One electron on the bare nuclei of C₂H₅FS (SMILES FCCS)

The 9 nuclei of C₂H₅FS are fixed by this idealized Z-matrix, in bohr and degrees:
F1
C2 F1 2.55
C3 C2 2.85 F1 109
S4 C3 3.45 C2 112 F1 180
H5 C2 2.05 F1 108 C3 −120
H6 C2 2.05 F1 107 C3 120
H7 C3 2.05 C2 110 F1 55
H8 C3 2.05 C2 110 F1 −60
H9 S4 2.55 C3 97 C2 −65
One nonrelativistic electron in ℝ³ has H = −½Δ − Σ Zᵢ/rᵢ in atomic units. We enclose the deepest levels of this ion, C₂H₅FS⁴¹⁺.

Bounds are rounded outwards (lower ones down, upper ones up). Percentages come from the printed numbers.

Near a nucleus Z, the other 8 attract by Φ + U₁ + U₂ + …, where the multipole Uₗ has the angular mean square (Mₗrˡ)²/(2l+1), so M₁ is the field. Its 1s level should be near e = −Z²/2 − Φ. Distances are shown rounded, but all sums use them unrounded.
F1: Φ = 6/2.55 + 6/4.40 + 16/7.50 + 1/3.73 + 1/3.71 + 1/4.84 + 1/4.91 + 1/7.86 ≈ 6.926, so e ≈ −47.426. The fields, 0.92 from C2, 0.31 from C3, 0.28 from S4, 0.073 from H6 and 4 more, combine to M₁ = 1.65; M₂ = 0.454 and M₃ = 0.148.
S4: Φ = 9/7.50 + 6/5.23 + 6/3.45 + 1/5.63 + 1/5.66 + 1/4.62 + 1/4.52 + 1/2.55 ≈ 5.270, so e ≈ −133.270. The fields, 0.50 from C3, 0.22 from C2, 0.16 from F1, 0.15 from H9 and 4 more, combine to M₁ = 0.997; M₂ = 0.189 and M₃ = 0.058.

Cutting space into disjoint balls and their exterior, with Neumann conditions, lowers every level. For a nucleus alone in a ball of radius d, the slopes of hydrogen's regular s and p solutions at Zd give floors, in units of Z²: S (d = 1) has its first two levels above −0.501×256 and −0.126×256; F (d = 1.2) has its first two levels above −0.501×81 and −0.136×81; C (d = 0.7) has no level under −0.522×36; H (d = 0.6) has no level under −2.557. In S4's ball the others attract by at most Σ Z/(distance − 1) ≈ 9/6.50 + 6/4.23 + 6/2.45 + 1/4.63 + 1/4.66 + 1/3.62 + 1/3.52 + 1/1.55, which rounds up to 6.9. The exterior's potential is harmonic, so it is lowest on some ball's surface. For each ball, here are that attraction, the floors under its first two levels, and the floor under the potential on its surface.
ball | others | first | second | surface
F1 | 10.4 | −51.0 | −21.5 | −17.9
C2 | 13.5 | −32.3 | – | −22.1
C3 | 13.4 | −32.2 | – | −22.0
S4 | 6.9 | −135.2 | −39.2 | −22.9
H7 (the worst H) | 13.1 | −15.7 | – | −14.8
So at most 2 levels lie under ρ = −39.2, set by S4's second level, and the ground energy is at least −135.2, against −882 for the united atom. The balls tried give no ρ a full hartree above the 1s levels of C, so those aren't enclosed.

With that count, Temple's lower bound lies about σ²/(−39.2 − e) under the energy of a trial function with variance σ². A plain 1s has σ² ≈ M₁²/Z² + 9M₂²/2Z⁴ + 45M₃²/Z⁶. The factor 1 + Σ Uₗ(1/(lZ²) + r/((l+1)Z)), over l ≤ L, cancels those multipoles and gains about 9M₁²/4Z⁴ + 15M₂²/2Z⁶ + 525M₃²/8Z⁸.
F1: σ² ≈ 1.65²/81 + 0.454²/1458 + 0.148²/11810 ≈ 0.034, and with every remainder bounded it is at most 0.034, costing 0.034/8.23 = 0.0041. Polarizing gains 0.00093 + 2.9×10⁻⁶ + 3.3×10⁻⁸, and leaves σ² ≤ 0.00019, 9.3×10⁻⁶, 6.7×10⁻⁶ for L = 1, 2, 3.
S4: σ² ≈ 0.997²/256 + 0.189²/14564 + 0.058²/372827 ≈ 0.0039, and with every remainder bounded it is at most 0.0039, costing 0.0039/94.1 = 4.1×10⁻⁵. Polarizing gains 3.4×10⁻⁵ + 1.6×10⁻⁸ + 5.1×10⁻¹¹, and leaves σ² ≤ 2.7×10⁻⁶, 1.8×10⁻⁸, 8.5×10⁻⁹ for L = 1, 2, 3.

Lehmann's method treats the 2 functions together: if (H−λ)(H−ρ) is negative on the span of m of them, m levels lie between λ and ρ. Terms between sites are bounded by Cauchy–Schwarz. This and Ritz's upper bounds take 0.2 s of interval arithmetic. The table has each level's enclosure without polarization, its widths before rounding as L grows, and the best enclosure.
level | near | L=0 | widths at L=1, 2, 3 | best | width/Φ
1 | S4 | [−133.270313, −133.270271] | 3×10⁻⁸, 2×10⁻¹⁰, 9×10⁻¹¹ | [−133.270305321, −133.270305320] | 2×10⁻⁸%
2 | F1 | [−47.4305, −47.4263] | 2×10⁻⁵, 1×10⁻⁶, 7×10⁻⁷ | [−47.4272404, −47.4272396] | 1×10⁻⁵%

To more digits F1's e is in [−47.4263028, −47.4263027], so level 2 lies between 0.000936 and 0.000938 below it. The balls' −135.2 was 1.4% too low.